Raising a lower bound one operator at a time: 6 electrons in 5 orbitals of the molecule C=C(N)CC with its C2–C4 bond stretched to 3.80 Å

The molecule C₄H₉N (SMILES C=C(N)CC, with its heavy atoms numbered from the left), with its C2–C4 bond stretched from 1.50 to 3.80 Å. Bond lengths in Å: C1–C2 1.33. We keep 6 electrons in 5 atom-centred combinations of RHF/6-31G* orbitals, and freeze the other 34. They are 1 = sp(N), 2 = p(C1), 3 = p(C2), 4 = sp(C2→C4), 5 = p(C4→C2).

Let a_p and b_p remove an up and a down electron from orbital p, and E_pq = a_p†a_q + b_p†b_q. Then H = Σ h_pq E_pq + ½ Σ (pq|rs) (E_pq E_rs − δ_qr E_ps) is defined by these rounded integrals, with h_pq = h_qp and (pq|rs) = (qp|rs) = (rs|pq). Any others are set to zero. That can drop small repulsion integrals, apart from their mean field, which we add to h. With that and the rounding, this H is only a model of the active space. Energies are in millihartree.
h11 = −2042, h22 = −1550, h33 = −2004, h44 = −2013, h55 = −1091, h12 = −3, h13 = 108, h14 = −3, h15 = −4, h23 = −126, h24 = −12, h25 = 4, h34 = 4, h35 = 4, h45 = −44
(11|11) = 710, (11|22) = 206, (11|33) = 321, (11|44) = 288, (11|55) = 139, (22|22) = 591, (22|33) = 336, (22|44) = 285, (22|55) = 133, (33|33) = 631, (33|44) = 528, (33|55) = 165, (44|44) = 612, (44|55) = 195, (55|55) = 533
(13|13) = 4, (23|23) = 7, (24|24) = 2, (34|34) = 54, (45|45) = 4
(11|12) = −7, (11|13) = 2, (11|14) = −3, (11|15) = 3, (11|23) = −6, (11|24) = 2, (11|34) = −5, (11|45) = −6, (22|12) = −6, (22|13) = 6, (22|23) = −8, (22|45) = −4, (33|12) = −2, (33|13) = 8, (33|14) = −2, (33|23) = −10, (33|34) = 2, (33|45) = −8, (44|13) = 9, (44|14) = −4, (44|23) = −14, (44|45) = −5, (55|45) = −12
(14|34) = 3, (24|34) = −5, (34|35) = 3

E₀ is the lowest energy of this finite-basis H for 6 electrons with total spin 0. ⟨H⟩ is linear in the moments γ_pq = ⟨E_pq⟩ and Γ(pq|rs) = ⟨E_pq E_rs⟩ − δ_qr γ_ps, the spin-free one- and two-electron reduced density matrices (RDMs). As H is real, we can take the state to be real, with γ_pq = γ_qp and Γ(pq|rs) = Γ(rs|pq) = Γ(qp|sr). Minimizing ⟨H⟩ over all values of the moments that meet a chosen set of necessary conditions is a semidefinite program, and gives a lower bound (the variational 2-RDM method, or bootstrap).

Our operators are the excitations E_pq, the triplet excitations M_pq = √6 b_p†a_q, the singlet pairs S_pq = b_q a_p + b_p a_q, the triplet pairs T_pq = √6 a_q a_p, the hole pairs S† and T†, and c_p = √2 a_p and c†. The square roots only clear fractions. Averaging a state over all directions of its spin leaves γ and Γ unchanged, so we always do so, for trial states too. Then γ and Γ determine the averages of our operators' products. Normal ordering gives
⟨E_pq†E_rs⟩ = δ_pr γ_qs + Γ(qp|rs)
⟨M_pq†M_rs⟩ = 3δ_pr γ_qs − Γ(qp|rs) − 2Γ(qs|rp)
⟨T_pq†T_rs⟩ = Γ(pr|qs) − Γ(ps|qr)
For holes, add 2δ_pq w_rs + 2δ_rs w_pq − δ_ps w_rq − δ_rq w_ps to each Γ(pq|rs), where w = δ − γ.

The N-representability conditions that we impose are:
- Sum rules, two for the number of electrons and one for the total spin: Σ γ_pp = 6, Σ_r Γ(pq|rr) = 5γ_pq and Σ_r Γ(pr|rq) = −γ_pq.
- Box bounds: 0 ≤ γ_pp ≤ 2, 0 ≤ Γ(pp|qq) ≤ 4, and any other γ is within ±1 and Γ within ±2.
- ⟨A†A⟩ ≥ 0 for each single operator A above.
- The square O†O has ⟨O†O⟩ ≥ 0 for every real combination O of the operators in a chosen basis, so that their moment matrix ⟨A†B⟩ is positive semidefinite. It has a block for each type of operator, and the constant 1 counts as type E. Complete blocks give the P (S, T), Q (S†, T†) and G (E, M) conditions.

This H is small enough to diagonalize, so we do that first. To make a trial state, we take the main kets of the exact lowest state, and optimize and round their amplitudes. This trial state, which we don't normalize, gives an upper bound. In its kets, pq creates the singlet pair a_p†b_q† + a_q†b_p†, and pp creates a_p†b_p†.
ψ = 50|11 23 45⟩ + 36|11 22 45⟩ + 27|11 33 45⟩ + 22|11 22 44⟩ + 22|11 23 44⟩ + 15|12 33 45⟩ + 14|11 23 55⟩ − 13|13 22 45⟩ + 11|11 33 44⟩ + 9|11 33 55⟩ + 8|11 22 55⟩ + 7|11 25 34⟩ − 7|13 22 44⟩ − 6|11 25 44⟩ + 6|12 33 44⟩ + 5|12 33 55⟩ − 4|13 22 55⟩ − 3|11 35 44⟩ + 2|13 25 44⟩ − 2|15 33 44⟩ + 2|22 33 45⟩ + |11 24 55⟩ − |15 23 44⟩
Its energy is U ≈ −6829.011, and its correlation energy, counted from the determinant of its most occupied natural orbitals, is 112. The orbitals hold 1.89, 1.13, 0.97, 1.07 and 0.93 electrons, each rounded separately. By the gap we mean U minus the lower bound, and by a gain or loss a rise or fall of the lower bound. We also solve with complete blocks beforehand, and use that bound and E₀ to judge our progress and decide when to stop.

We start with the operators that act only within orbitals {1} or {2, 3, 4, 5}:
Complete blocks: c, c†
Block E: all but E12, E13, E14, E15, E21, E31, E41 and E51
Block M: all but M12, M13, M14, M15, M21, M31, M41 and M51
Block S: all but S12, S13, S14 and S15
Block S†: all but S12†, S13†, S14† and S15†
Block T: all but T12, T13, T14 and T15
Block T†: all but T12†, T13†, T14† and T15†
The bound is then −7043.0.

At each step we look for single operators or small groups that would rule out the current minimizer, and shortlist them, mainly by cheap estimates that use ψ. We try each candidate by solving again, and keep the one that raises the bound most per operator. Those that we show or work through are picked afterwards: the winner, and a sample that favours large gains and violations. Choices are made before rounding, and ties or very near ties are broken arbitrarily. Gains, losses and computed bounds follow from the rounded gaps, so a very small gain or loss shows as zero. Moments, matrix entries, weights and other diagnostics are each rounded from unrounded values, so they can disagree in the last digits, or show as zero when small. Numbers are computed in floating point unless they are called proved. Proved bounds are rounded outwards, and the windows between them come from the printed numbers, as do percentages. By the minimizer we mean the optimal moments, taken near their analytic centre if they aren't unique.

The dual solution is a certificate: it writes ⟨H⟩ as the bound plus nonnegative terms, such as weighted squares. A term's slack is its value in ψ, so the slacks add up to the gap and show where the bound, or ψ, falls short. In a tight certificate, an operator's square can therefore have a large weight only if the operator nearly annihilates ψ. A certificate's split into squares isn't unique, so squares that we quote in different places can come from different splits. In tables, O combines the new operators, and perhaps some already in the basis, so that its square has a negative average at the minimizer.

Step 1. The gap is 214.0. We try 31 candidates, and show 10.
Terms with most slack, taking at most one from each block: 14(2 + Γ(13|44)) has 23; 12(2 + Γ(13|33)) has 22.
The off-diagonal moments that lower the minimizer's energy most, relative to ψ, are Γ(13|44) = −2 (−0.36 in ψ; coefficient 18 in ⟨H⟩, counting every term with this moment), Γ(13|33) = −2 (−0.20 in ψ; coefficient 16 in ⟨H⟩) and Γ(11|12) = 2 (0.28 in ψ; coefficient −14 in ⟨H⟩).
add | O | ⟨O†O⟩ | in ψ | gain
E13 | E13 + 0.7 E33 − 0.7 E55 | −5.4 | 0.54 | 62.8
E14 | E14 + 0.7 E22 − 0.7 E44 | −5.2 | 0.26 | 52.2
E41 | E43 + 0.9 E41 | −3.5 | 0.75 | 49.8
E51 | E51 − E55 + 0.8 E11 | −2.9 | 1.6 | 9.3
M12 | M12 − 0.7 M42 + 0.6 M22 | −13 | 1.1 | 55.1
M14 | M14 − 0.7 M24 − 0.7 M34 | −15 | 0.1 | 72.4
M41 | M41 + 0.8 M11 − 0.8 M42 | −17 | 3.0 | 55.8
S14 | S14 + 0.8 S34 − 0.7 S44 | −10 | 1.0 | 43.8
S14† | S11† − S14† | −7.7 | 0.05 | 51.6
S15† | S11† + S15† | −7.6 | 0.06 | 39.2
We keep M14, which moves an electron from sp(C2→C4) to sp(N) and flips its spin. The operator M14 − 0.3 M34 puts an electron into the combination of orbitals φ1 − 0.3φ3 (where φ_p is orbital p), which already holds 2.00 electrons. So its square averages to only 0.0065 in ψ, against 0.18 for M14 alone. The new certificate has M14 in the square of M14 − 0.47 M34 − 0.13 M22 − 0.13 M43 + …, with weight 7.4, and its cross terms with M14 supply all of the coefficient 6 of Γ(14|34) in ⟨H⟩.

Step 2. The gap is 141.6. We try 32 candidates, and show 8.
Slack in each block or other part of the certificate, leaving out any that rounds to zero: box bounds 105, single operators 1, E 12, M 6, S 4, S† 2, c 9, c† 3.
Off the diagonal, the energy is lowered most by Γ(13|33) = −2 (−0.20 in ψ; coefficient 16 in ⟨H⟩), γ13 = −0.46 (−0.33 in ψ; coefficient 216 in ⟨H⟩) and Γ(11|12) = 2 (0.28 in ψ; coefficient −14 in ⟨H⟩).
The minimizer has Γ(14|43) = 2 (0.16 in ψ; coefficient 6 in ⟨H⟩), Γ(14|33) = 2 (0.03 in ψ; coefficient −4 in ⟨H⟩), γ11 = 1.81, γ13 = −0.46, γ33 = 0.88, Γ(14|41) = −1.01, Γ(33|33) = 0.14, Γ(33|34) = 0.01 and Γ(34|43) = −0.72. For O = E41 − 0.8 E43 − 0.7 E33,
⟨O†O⟩ = [γ11 + Γ(14|41)] + 0.64[γ33 + Γ(34|43)] + 0.49[γ33 + Γ(33|33)] − 1.6[γ13 + Γ(14|43)] − 1.4Γ(14|33) + 1.12Γ(33|34) = 0.80 + 0.10 + 0.50 − 2.46 − 2.80 + 0.01 = −3.85, against 2.0 in ψ.
Adding E41 would constrain Γ(14|33) and Γ(14|43), whose box-bound terms have slack 8 + 2 = 10. It gains 8.2.
Other candidates:
add | O | ⟨O†O⟩ | in ψ | gain
E13 | E13 + 0.7 E33 − 0.7 E55 | −5.4 | 0.54 | 54.3
E31 | E31 + 0.9 E33 − 0.8 E55 | −6.4 | 1.0 | 50.2
M12 | M12 + 0.7 M22 − 0.6 M55 | −13 | 1.2 | 36.9
M13 | M13 − 0.8 M33 | −8.0 | 0.50 | 42.2
S12 | S12 − S22 | −6.3 | 1.4 | 28.4
S13† | S11† − S13† | −6.4 | 0.08 | 35.9
T15 | T35 − 0.9 T15 − 0.8 T45 | −3.0 | 4.2 | 0.0
We keep E13, which moves an electron from p(C2) to sp(N). To see why E13 and the constant go together, note that E13|12 33 45⟩ = −|11 23 45⟩. These kets have amplitudes 15 and 50 in ψ, so they cancel in E13 + 0.3. Its square averages to 0.051 in ψ, against 0.16 for E13 alone. The new certificate has E13 in the square of E13 + 0.15 E33 + 0.1 E22 + 0.22 + …, with weight 39, and its cross terms with E13 supply 12 of the coefficient 16 of Γ(13|33) in ⟨H⟩.

Step 3. The gap is 87.3. We try 30 candidates, and show 6.
Slack by part: box bounds 49, single operators 2, E 14, M 5, S 3, S† 2, c 8, c† 4.
Off the diagonal, the energy is lowered most by γ13 = −0.48 (−0.33 in ψ; coefficient 216 in ⟨H⟩), Γ(11|12) = 2 (0.28 in ψ; coefficient −14 in ⟨H⟩) and Γ(12|22) = 2 (0.17 in ψ; coefficient −12 in ⟨H⟩).
The minimizer has Γ(11|15) = −2 (−0.01 in ψ; coefficient 6 in ⟨H⟩), γ11 = 1.79, γ15 = −0.01, γ55 = 0.95, Γ(11|11) = 1.58, Γ(11|55) = 1.69 and Γ(15|51) = −0.61. For O = M11 − M15,
⟨O†O⟩ = [3γ11 − 3Γ(11|11)] + [3γ55 − 2Γ(11|55) − Γ(15|51)] − 2[3γ15 − 3Γ(11|15)] = 0.63 + 0.08 − 11.94 = −11.23, against 0.5 in ψ.
Adding M15 would constrain Γ(11|15), Γ(12|55) and Γ(15|52), whose box-bound terms have slack 12 + 9 + 4 = 25. It gains 32.1.
Other candidates:
add | O | ⟨O†O⟩ | in ψ | gain
E12 | E12 + 0.8 E55 − 0.6 E11 | −5.7 | 0.20 | 49.0
M12 | M12 + 0.7 M22 − 0.6 M55 | −13 | 1.2 | 35.1
M13 | M13 − 0.9 M23 | −5.5 | 1.5 | 22.6
M51 | M51 − M52 | −10 | 4.1 | 29.2
S12 | S12 − S22 | −6.3 | 1.4 | 33.4
We keep E12, which moves an electron from p(C1) to sp(N).

Step 4. The gap is 38.3. We try 29 candidates, and show 9.
Terms with most slack: 6.0(2 + Γ(11|15)) has 12; the square of E55 − 0.69 E13 − 0.58 E33 − 0.4 + … with weight 62 has 6.
Off the diagonal, the energy is lowered most by γ13 = −0.46 (−0.33 in ψ; coefficient 216 in ⟨H⟩), Γ(11|15) = −2 (−0.01 in ψ; coefficient 6 in ⟨H⟩), Γ(34|43) = −0.72 (−0.62 in ψ; coefficient 54 in ⟨H⟩) and Γ(13|33) = −0.51 (−0.20 in ψ; coefficient 16 in ⟨H⟩).
The minimizer has Γ(15|33) = 0.57 (−0.02 in ψ; coefficient 0 in ⟨H⟩) and Γ(14|33) = 0.62 (0.03 in ψ; coefficient −4 in ⟨H⟩). For A = M13, B = M53 and C = M43,
⟨A†A⟩ = 3γ33 − 2Γ(11|33) − Γ(13|31) = 0.16
⟨A†B⟩ = −Γ(13|35) − 2Γ(15|33) = −1.19, ⟨B†B⟩ = 3γ33 − 2Γ(33|55) − Γ(35|53) = 1.25
⟨A†C⟩ = −Γ(13|34) − 2Γ(14|33) = −1.17, ⟨B†C⟩ = −2Γ(33|45) − Γ(34|53) = −0.85, ⟨C†C⟩ = 3γ33 − 2Γ(33|44) − Γ(34|43) = 1.50
So O = A + 0.7B + 0.6C has ⟨O†O⟩ = −2.5, against 0.57 in ψ.
Adding M13 gains 12.8.
Other candidates:
add | O | ⟨O†O⟩ | in ψ | gain
E15 | E15 − 0.7 E55 + 0.6 E11 | −3.6 | 0.36 | 12.8
M15 | M11 − M15 | −11 | 0.5 | 11.5
M21 | M32 + 0.7 M21 + 0.7 M22 + 0.4 M25 | −1.7 | 1.4 | 2.4
M51 | M11 − 0.8 M51 | −7.2 | 2.2 | 12.6
S13 | S13 + S33 − 0.8 S22 | −2.3 | 0.25 | 9.2
S15 | S15 + 0.8 S11 | −3.5 | 3.1 | 8.3
S12† | S12† − 0.6 S25† + 0.6 S33† | −1.4 | 0.18 | 3.8
S15† | S11† + S15† | −7.8 | 0.06 | 14.1
We keep S15†, which puts a singlet pair into sp(N) and p(C4→C2). Note that S15†|13 22 45⟩ = S25†|11 23 45⟩. These kets have amplitudes −13 and 50 in ψ, so they cancel in S15† + 0.26 S25†. Its square averages to 0.016 in ψ, against 0.060 for S15† alone. The new certificate has S15† in the square of S15† + 0.61 S25† + 0.51 S44† + 0.43 S11† + …, with weight 3.5, and its cross terms with S15† supply all of the coefficient 6 of Γ(11|15) in ⟨H⟩.

If a square averages to −v at the minimizer, forcing it up to zero should raise the bound by about kv²/2, where k is its stiffness. A new operator often gains more than that, since it allows other squares too. One extra solve gives the stiffness of every square: 1/k = gᵀ(∇²Φ)⁻¹g, where g is the gradient of that average with respect to the independent moments, and Φ = −μ Σ log det is the interior-point solver's barrier, summed over the blocks and scalar inequalities, at the central path's point with μ = gap/200. These estimates can be a poor guide, so we leave them out at steps where box bounds account for much of the gap.

Step 5. The gap is 24.21. We try 30 candidates, and show 12.
Slack by part: E 11.4, M 3.8, S 1.2, S† 2.8, T† 1.9, c† 3.1.
Terms with most slack: the square of E55 − 0.69 E13 − 0.49 E33 − 0.61 + … with weight 74 has 6; the square of c1† − 0.49 c3† − 0.08 c2† + 0.04 c4† + … with weight 178 has 3.1; the square of M14 + 0.42 M45 − 0.35 M34 − 0.3 M24 + … with weight 6.7 has 2.2.
(a) The minimizer has Γ(14|33) = 0.63 (0.03 in ψ; coefficient −4 in ⟨H⟩) and Γ(13|33) = −0.43 (−0.20 in ψ; coefficient 16 in ⟨H⟩). For A = M13, B = M43 and C = M33,
⟨A†A⟩ = 3γ33 − 2Γ(11|33) − Γ(13|31) = 0.16
⟨A†B⟩ = −Γ(13|34) − 2Γ(14|33) = −1.24, ⟨B†B⟩ = 3γ33 − 2Γ(33|44) − Γ(34|43) = 1.49
⟨A†C⟩ = −3Γ(13|33) = 1.29, ⟨B†C⟩ = −3Γ(33|34) = −0.10, ⟨C†C⟩ = 3γ33 − 3Γ(33|33) = 2.12
So O = A + 0.5B − 0.4C has ⟨O†O⟩ = −1.4, against 0.38 in ψ.
Adding M13 would give the enlarged matrix the lowest eigenvalue −1.5, whose eigenvector's square has stiffness 0.22, which suggests a gain of 0.25. It gains 10.75.
(b) The minimizer has γ44 = 1.16 (1.07 in ψ) and Γ(15|44) = −0.18 (−0.03 in ψ; coefficient 0 in ⟨H⟩). For A = T45† and B = T14†,
⟨A†A⟩ = 6 − 3γ44 − 3γ55 + Γ(44|55) − Γ(45|54) = 0.00
⟨A†B⟩ = 3γ15 + Γ(14|45) − Γ(15|44) = 0.16, ⟨B†B⟩ = 6 − 3γ11 − 3γ44 + Γ(11|44) − Γ(14|41) = 0.12
So O = A − 0.7B has ⟨O†O⟩ = −0.17, against 0.094 in ψ.
Adding T14† would give eigenvalue −0.14 and stiffness 2.5, so we expect 0.02. It gains 0.05.
Gains from other candidates: E31 → 10.48; E41 → 2.06; M12 → 3.73; M31 → 1.65; S13 → 7.49; S12† → 2.27; S13† → 5.78; T12 and T14 → 1.48; T12† → 4.33; T15† → 1.27.
We keep M13, which moves an electron from p(C2) to sp(N) and flips its spin. The operator M13 − 0.3 M33 puts an electron into the combination of orbitals φ1 − 0.3φ3, which already holds 2.00 electrons. So its square averages to only 0.0093 in ψ, against 0.19 for M13 alone. The new certificate has M13 in the square of M13 − 0.43 M33 + 0.17 M44 + 0.02 M43 + …, with weight 43, and its cross terms with M13 supply −3.5 of the coefficient −4 of Γ(14|33) in ⟨H⟩.

Step 6. The gap is 13.46. We try 28 candidates.
Slack by part: E 6.1, M 3.1, S 1.0, S† 2.0, T† 1.0, c† 0.3.
Terms with most slack: the square of E55 − 0.34 E33 + 0.22 E45 − 0.7 + … with weight 232 has 2.2; the square of M13 + 0.61 M44 + 0.57 M32 + 0.43 M55 + … with weight 27 has 1.9.
Off the diagonal, the energy is lowered most by γ13 = −0.38 (−0.33 in ψ; coefficient 216 in ⟨H⟩), Γ(34|43) = −0.70 (−0.62 in ψ; coefficient 54 in ⟨H⟩), Γ(13|44) = −0.46 (−0.36 in ψ; coefficient 18 in ⟨H⟩) and Γ(34|34) = −0.030 (0.000 in ψ; coefficient 54 in ⟨H⟩).
As a check, we then solve for each operator not yet in block E, with these gains: E14 → 0.51; E15 → 0.06; E21 → 2.25; E31 → 3.09; E41 → 0.81; E51 → 0.34.
And for each not yet in block M: M12 → 0.70; M15 → 0.31; M21 → 1.99; M31 → 2.42; M41 → 0.49; M51 → 0.40.
And for each not yet in block S: S12 → 1.61; S13 → 0.39; S14 → 0.29; S15 → 0.23.
And for each not yet in block S†: S12† → 0.68; S13† → 2.20; S14† → 0.38.
And for each not yet in block T: T12 → 0.59; T13 → 0.19; T14 → 0.01; T15 → 0.15.
And for each not yet in block T†: T12† → 0.01; T13† → 0.16; T14† → 0.00; T15† → 0.96.
The best of these is also the best of our candidates. We keep E31, which moves an electron from sp(N) to p(C2).

Step 7. The gap is 10.37. We try 24 candidates, and show 7.
The minimizer has Γ(15|42) = 0 (−0.10 in ψ; coefficient 0 in ⟨H⟩) and Γ(44|55) = 0.901 (0.868 in ψ). For A = M45, B = M11, C = M21 and D = M55,
⟨A†A⟩ = 3γ55 − 2Γ(44|55) − Γ(45|54) = 0.229
⟨A†B⟩ = −Γ(11|45) − 2Γ(14|51) = −0.027, ⟨B†B⟩ = 3γ11 − 3Γ(11|11) = 0.40
⟨A†C⟩ = −Γ(12|45) − 2Γ(15|42) = −0.170, ⟨B†C⟩ = −3Γ(11|12) = −0.89, ⟨C†C⟩ = 3γ11 − 2Γ(11|22) − Γ(12|21) = 2.36
⟨A†D⟩ = −3Γ(45|55) = −0.73, ⟨B†D⟩ = −Γ(11|55) − 2Γ(15|51) = 0.01, ⟨C†D⟩ = −Γ(12|55) − 2Γ(15|52) = −0.12, ⟨D†D⟩ = 3γ55 − 3Γ(55|55) = 2.58
So O = A + 0.7B + 0.4C + 0.3D has ⟨O†O⟩ = −0.10, against 0.10 in ψ.
Adding M21 would give eigenvalue −0.12 and stiffness 0.029, so we expect less than 0.01. It gains 0.37.
Other candidates:
add | lowest eigenvector of the enlarged matrix | eigenvalue −v | eigenvector's square in ψ | k | kv²/2 | gain
E21 | 0.7 E22 − 0.4 E21 − 0.3 E23 − 0.2 E55 + … | −0.034 | 0.015 | 410 | 0.24 | 0.73
M12 | 0.8 M12 + 0.4 M54 + 0.3 M23 − 0.2 M45 + … | −0.13 | 0.036 | 0.016 | <0.01 | 0.44
M31 | 0.5 M45 + 0.4 M32 − 0.3 M33 − 0.3 M31 + … | −0.069 | 0.023 | 66 | 0.16 | 0.57
M51 | 0.5 M53 − 0.5 M54 − 0.3 M52 + 0.2 M51 + … | −0.064 | 0.094 | 0.38 | <0.01 | 0.05
S15 | 0.6 S55 − 0.5 S34 + 0.4 S25 − 0.2 S15 + … | −0.010 | 0.040 | 120 | 0.01 | 0.01
S13† | 0.7 S13† + 0.5 S44† − 0.3 S22† − 0.2 S25† + … | −0.076 | 0.012 | 0.068 | <0.01 | 0.51
We keep E21, which moves an electron from sp(N) to p(C1). The operator E21 + 0.9 E31 puts an electron into the bonding combination of p(C1) and p(C2), φ2 + 0.9φ3, which already holds 1.92 electrons. So its square averages to only 0.15 in ψ, against 0.92 for E21 alone. The new certificate has E21 in the square of E22 + 0.8 E12 − 0.17 E21 − 0.12 E31 − 0.65 + …, with weight 46, and its cross terms with E21 supply −5.4 of the coefficient −6 of γ12 in ⟨H⟩.

Step 8. The gap is 9.64. We try 22 candidates, and show 10.
Slack by part: E 4.6, M 2.2, S 0.7, S† 1.4, T† 0.7.
Terms with most slack: the square of E22 + 0.98 E55 + 0.78 E13 − 1.72 + … with weight 38 has 1.7; the square of M13 + 0.91 M44 + 0.67 M32 + 0.63 M55 + … with weight 17 has 1.1; the square of S23 − 0.81 S22 − 0.63 S33 − 0.34 S44 + … with weight 18 has 0.7.
(a) The minimizer has Γ(15|42) = 0 (−0.10 in ψ; coefficient 0 in ⟨H⟩) and Γ(44|55) = 0.895 (0.868 in ψ). For A = M45, B = M11, C = M21 and D = M55,
⟨A†A⟩ = 3γ55 − 2Γ(44|55) − Γ(45|54) = 0.224
⟨A†B⟩ = −Γ(11|45) − 2Γ(14|51) = −0.019, ⟨B†B⟩ = 3γ11 − 3Γ(11|11) = 0.39
⟨A†C⟩ = −Γ(12|45) − 2Γ(15|42) = −0.20, ⟨B†C⟩ = −3Γ(11|12) = −0.83, ⟨C†C⟩ = 3γ11 − 2Γ(11|22) − Γ(12|21) = 2.36
⟨A†D⟩ = −3Γ(45|55) = −0.73, ⟨B†D⟩ = −Γ(11|55) − 2Γ(15|51) = 0.01, ⟨C†D⟩ = −Γ(12|55) − 2Γ(15|52) = −0.09, ⟨D†D⟩ = 3γ55 − 3Γ(55|55) = 2.58
So O = A + 0.6B + 0.3C + 0.3D has ⟨O†O⟩ = −0.083, against 0.060 in ψ.
Adding M21 would give eigenvalue −0.12 and stiffness 0.037, so we expect less than 0.01. It gains 0.85.
(b) The minimizer has Γ(14|43) = 0.203 (0.16 in ψ; coefficient 6 in ⟨H⟩), Γ(34|43) = −0.693 (−0.62 in ψ; coefficient 54 in ⟨H⟩), γ44 = 1.105, Γ(14|41) = −1.015, Γ(14|42) = −0.156, Γ(24|42) = −0.46 and Γ(24|43) = −0.458. For O = E14 − 0.8 E34 − 0.3 E24,
⟨O†O⟩ = [γ44 + Γ(14|41)] + 0.64[γ44 + Γ(34|43)] + 0.09[γ44 + Γ(24|42)] − 1.6Γ(14|43) − 0.6Γ(14|42) + 0.48Γ(24|43) = 0.090 + 0.264 + 0.058 − 0.325 + 0.094 − 0.220 = −0.039, against 0.020 in ψ.
Adding E14 would give eigenvalue −0.048 and stiffness 6.2, so we expect 0.01. It gains 0.68.
Gains from other candidates: M12 → 0.79; M15 → 0.14; M31 → 0.39; S14 → 0.38; S13† → 0.99; S14† → 0.59; T13†, T14† and T15† → 0.33; T15† → 0.07.
We keep S13†, which puts a singlet pair into sp(N) and p(C2). The operator S13† − 0.3 S33† puts an electron into the combination of orbitals φ1 − 0.3φ3, which already holds 2.00 electrons. So its square averages to only 0.0032 in ψ, against 0.10 for S13† alone. The new certificate has S13† in the square of S13† − 0.42 S11† − 0.37 S33† + 0.15 S22† + …, with weight 59, and its cross terms with S13† supply 188 of the coefficient 216 of γ13 in ⟨H⟩.

Step 9. The gap is 8.65. We try 26 candidates, and show 9.
Off the diagonal, the energy is lowered most by γ13 = −0.352 (−0.332 in ψ; coefficient 216 in ⟨H⟩), Γ(34|43) = −0.68 (−0.62 in ψ; coefficient 54 in ⟨H⟩), Γ(34|34) = −0.04 (0.00 in ψ; coefficient 54 in ⟨H⟩) and γ24 = 0.086 (0.058 in ψ; coefficient −24 in ⟨H⟩).
add | eigenvector | −v | in ψ | k | kv²/2 | gain
E14 | 0.7 E14 − 0.4 E34 − 0.3 E55 + 0.3 E22 + … | −0.047 | 0.0065 | 1.1 | <0.01 | 0.57
E41 | 0.7 E43 − 0.3 E44 − 0.3 E25 + 0.3 E41 + … | −0.041 | 0.027 | 1.3 | <0.01 | 0.30
M12 | 0.7 M12 + 0.6 M54 + 0.2 M44 + 0.1 M23 + … | −0.18 | 0.020 | 0.0070 | <0.01 | 0.09
M15 | 0.7 M15 + 0.5 M14 + 0.3 M45 − 0.2 M35 + … | −0.11 | 0.021 | 0.12 | <0.01 | 0.34
M21 | 0.7 M45 + 0.4 M23 + 0.3 M21 + 0.3 M11 + … | −0.12 | 0.023 | 0.028 | <0.01 | 0.37
M31 | 0.6 M45 + 0.4 M11 + 0.3 M23 − 0.3 M31 + … | −0.042 | 0.015 | 66 | 0.06 | 0.10
M41 | 0.6 M32 − 0.4 M11 + 0.4 M44 − 0.1 M41 + … | −0.0095 | 0.037 | 330 | 0.01 | 0.06
S13 | 0.6 S33 + 0.4 S55 + 0.4 S44 + 0.4 S13 + … | −0.038 | 0.0082 | 100 | 0.07 | 0.20
S14† | 0.7 S14† − 0.6 S25† − 0.3 S15† − 0.2 S34† + … | −0.10 | 0.021 | 0.034 | <0.01 | 0.59
We keep S14†, which puts a singlet pair into sp(N) and sp(C2→C4). The operator S14† − 0.3 S34† puts an electron into the combination of orbitals φ1 − 0.3φ3, which already holds 2.00 electrons. So its square averages to only 0.0036 in ψ, against 0.052 for S14† alone. The new certificate has S14† in the square of S14† − 0.65 S34† − 0.34 S13† − 0.18 S15† + …, with weight 22, and its cross terms with S14† supply −8.0 of the coefficient −12 of Γ(11|45) in ⟨H⟩.

Step 10. The gap is 8.06. We try 20 candidates.
As a check, we then solve for each operator not yet in block E, with these gains: E14 → 0.10; E15 → 0.08; E41 → 0.49; E51 → 0.09.
And for each not yet in block M: M12 → 0.05; M15 → 0.04; M21 → 0.42; M31 → 0.01; M41 → 0.05; M51 → 0.05.
And for each not yet in block S: S12 → 0.03; S13 → 0.29; S14 → 0.42; S15 → 0.00.
And for each not yet in block S†: S12† → 0.12.
And for each not yet in block T†: T12† → 0.01; T13† → 0.03; T14† → 0.00; T15† → 0.02.
The best of these is also the best of our candidates. We keep E41, which moves an electron from sp(N) to sp(C2→C4).

Step 11. The gap is 7.57. We try 19 candidates, and show 7.
(a) The minimizer has Γ(14|25) = −0.082 (0.00 in ψ; coefficient 0 in ⟨H⟩), Γ(14|41) = −1.027 (−1.015 in ψ; coefficient 0 in ⟨H⟩), γ22 = 1.14, γ44 = 1.089, Γ(14|43) = 0.161, Γ(25|34) = 0.042, Γ(25|52) = −0.64 and Γ(34|43) = −0.647. For O = E14 − 0.4 E34 + 0.2 E52,
⟨O†O⟩ = [γ44 + Γ(14|41)] + 0.16[γ44 + Γ(34|43)] + 0.04[γ22 + Γ(25|52)] − 0.8Γ(14|43) + 0.4Γ(14|25) − 0.16Γ(25|34) = 0.0620 + 0.0707 + 0.0200 − 0.1288 − 0.0328 − 0.0067 = −0.0156, against 0.025 in ψ.
Adding E14 would give eigenvalue −0.068 and stiffness 43, so we expect 0.10. It gains 0.29.
(b) The minimizer has γ33 = 0.958 (0.970 in ψ) and Γ(22|33) = 0.833 (0.820 in ψ). For A = M23, B = M22, C = M21 and D = M54,
⟨A†A⟩ = 3γ33 − 2Γ(22|33) − Γ(23|32) = 0.7202
⟨A†B⟩ = 3γ23 − 3Γ(22|23) = 0.9763, ⟨B†B⟩ = 3γ22 − 3Γ(22|22) = 2.049
⟨A†C⟩ = 3γ13 − Γ(12|23) − 2Γ(13|22) = −0.606, ⟨B†C⟩ = 3γ12 − 3Γ(12|22) = 0.318, ⟨C†C⟩ = 3γ11 − 2Γ(11|22) − Γ(12|21) = 2.373
⟨A†D⟩ = −Γ(23|45) − 2Γ(25|43) = −0.095, ⟨B†D⟩ = −Γ(22|45) − 2Γ(24|52) = 0.054, ⟨C†D⟩ = −Γ(12|54) − 2Γ(14|52) = 0.003, ⟨D†D⟩ = 3γ44 − 2Γ(44|55) − Γ(45|54) = 0.70
So O = A − 0.5B + 0.32C + 0.2D has ⟨O†O⟩ = −0.011, against 0.029 in ψ.
Adding M21 would give eigenvalue −0.022 and stiffness 1000, so we expect 0.24. It gains 0.41.
Gains from other candidates: E15 → 0.12; M51 → 0.03; S13 → 0.35; T12 → 0.16; T12† → 0.29.
We keep M21, which moves an electron from sp(N) to p(C1) and flips its spin. The new certificate has M21 in the square of M23 − 0.66 M22 + 0.29 M21 − 0.25 M32 + …, with weight 28, and its cross terms with M21 supply 48 of the coefficient 216 of γ13 in ⟨H⟩.

Steps 12 and 13, showing only what we keep:
step | gap | add | O | ⟨O†O⟩ | in ψ | gain
12 | 7.16 | E14 | E14 + 0.5 E52 − 0.4 E34 − 0.4 E53 | −0.083 | 0.044 | 0.29
13 | 6.87 | M12 | M12 − M13 − 0.8 M45 + 0.2 M44 | −0.036 | 0.030 | 0.28

With 13 operators added, the bound is −6835.60 and the gap is 6.59. We stop here, because little is left to gain in this way.

To judge what completing one block would gain, we can add up kv²/2 over the negative eigenvectors that it would have at the last minimizer:
block | lowest eigenvalue | Σ kv²/2 | gain
E | −0.017 | <0.01 | 0.23
M | −0.025 | <0.01 | 0.28
S | −0.021 | 0.03 | 0.42
S† | −0.021 | <0.01 | 0.08
T | −0.0038 | <0.01 | 0.01
T† | −0.047 | 0.07 | 0.14
Completing every block, which gives all of P, Q and G, would leave a gap of 5.54. Adding the T1 and T2 conditions as well, ⟨O†O + OO†⟩ ≥ 0 for every cubic O, would leave 1.670.

To see which of the first 12 choices still matter, we take each out of the final basis in turn:
operators | gain when added | loss if removed now
M14 | 72.4 | 0.01
E13 | 54.3 | 0.72
E12 | 49.0 | 0.71
S15† | 14.1 | 12.24
M13 | 10.75 | 0.48
E31 | 3.09 | 0.40
E21 | 0.73 | 0.81
S13† | 0.99 | 0.13
S14† | 0.59 | 0.09
E41 | 0.49 | 0.66
M21 | 0.41 | 0.33
E14 | 0.29 | 0.37

Call an orbital full if it holds over 1.5 electrons in ψ, empty if under 0.5, and otherwise half-full. This is what the bound loses when a whole class of operators is taken out of the basis, leaving aside the constant and any linear operators:
block | takes electrons from | puts them into | operators | loss
E | full | full | 1 | 0.00
E | half-full | full | 3 | 2.36
E | full | half-full | 3 | 3.07
E | half-full | half-full | 16 | 96.6
M | full | full | 1 | 0.00
M | half-full | full | 3 | 0.59
M | full | half-full | 1 | 0.33
M | half-full | half-full | 16 | 3.69
S | full, full | – | 1 | 0.02
S | half-full, half-full | – | 10 | 1.12
S† | – | full, full | 1 | 0.97
S† | – | full, half-full | 3 | 12.34
S† | – | half-full, half-full | 10 | 3.32
T | half-full, half-full | – | 6 | 0.00
T† | – | half-full, half-full | 6 | 0.24

Every eigenstate is also stationary, with ⟨[H, E_pq]⟩ = 0, which is linear in the same moments.
This is what the most violated of these conditions would have gained at step 4, where the gap was 38.3 and our choice gained 14.1:
condition | value at the minimizer | gain
⟨[H, E12]⟩ = 0 | −126 | 3.3
⟨[H, E13]⟩ = 0 | 156 | 4.8
⟨[H, E14]⟩ = 0 | −102 | 0.6
⟨[H, E15]⟩ = 0 | −1526 | 4.5
⟨[H, E25]⟩ = 0 | 7.9 | 0.0
Imposing them for all p and q gains 13.7 at that step, 0.03 with the final basis, and 0.00 with complete blocks.

A cheaper search takes the candidate with the highest score per operator at each step, without trying the others. Let −v be the lowest eigenvalue that the candidate's block would have at the minimizer, and s the average in ψ of that eigenvector's square. To offset the factors √6, we divide the violations in blocks M, T and T† by 3 before comparing them. From the same start, each score picks up to 13 operators, and stops sooner if it finds no candidate that fits. These are its picks, and the gap after each:
By the violation v: S14† → 162.4; S13† → 121.3; S15† → 85.3; S12† → 73.9; E13 → 16.85; E12 → 11.44; S13 → 10.81; E14 → 10.14; S14 → 9.64; S12 → 8.33; E15 → 8.17; E31 → 7.36; E41 → 6.97.
By the relative violation v/(v + s): S14† → 162.4; S13† → 121.3; S15† → 85.3; S12† → 73.9; T12† → 64.4; E14 → 40.5; T13† → 32.6; M31 → 15.57; T14† → 15.19; E13 → 13.06; S13 → 11.66; E31 → 8.88; E12 → 8.08.
By their product v²/(v + s): S14† → 162.4; S13† → 121.3; S15† → 85.3; S12† → 73.9; E13 → 16.85; E12 → 11.44; S13 → 10.81; E14 → 10.14; S12 → 9.19; S14 → 8.33; E15 → 8.17; E31 → 7.36; T13† → 7.33.
The search above left 6.59 after 13 operators.

The sum-of-squares certificate for the conditions that we chose, rounded to rational numbers and verified in exact arithmetic, proves E₀ ≥ −6835.60. These are some of its main squares:
weight | operator | slack
238 | E55 − 0.26 E33 + 0.23 E45 − 0.74 + … | 0.9
116 | E22 − 0.45 E23 − 0.3 E44 − 0.51 + … | 0.5
92 | E13 − 0.75 E33 − 0.26 E44 + 1.27 + … | 0.4
23 | M23 − 0.68 M22 + 0.3 M21 − 0.26 M12 + … | 0.4
11 | M45 + 0.99 M32 + 0.94 M55 + 0.86 M44 + … | 0.4
9.0 | S23 − 0.79 S22 − 0.72 S44 − 0.62 S33 + … | 0.5

With the trial state, we have proved −6835.60 ≤ E₀ ≤ −6829.01, a window of 6.59, or 5.9% of ψ's correlation energy. Our earlier diagonalization gave E₀ ≈ −6830.62, so the lower bound is off by 4.98 and the upper by 1.61.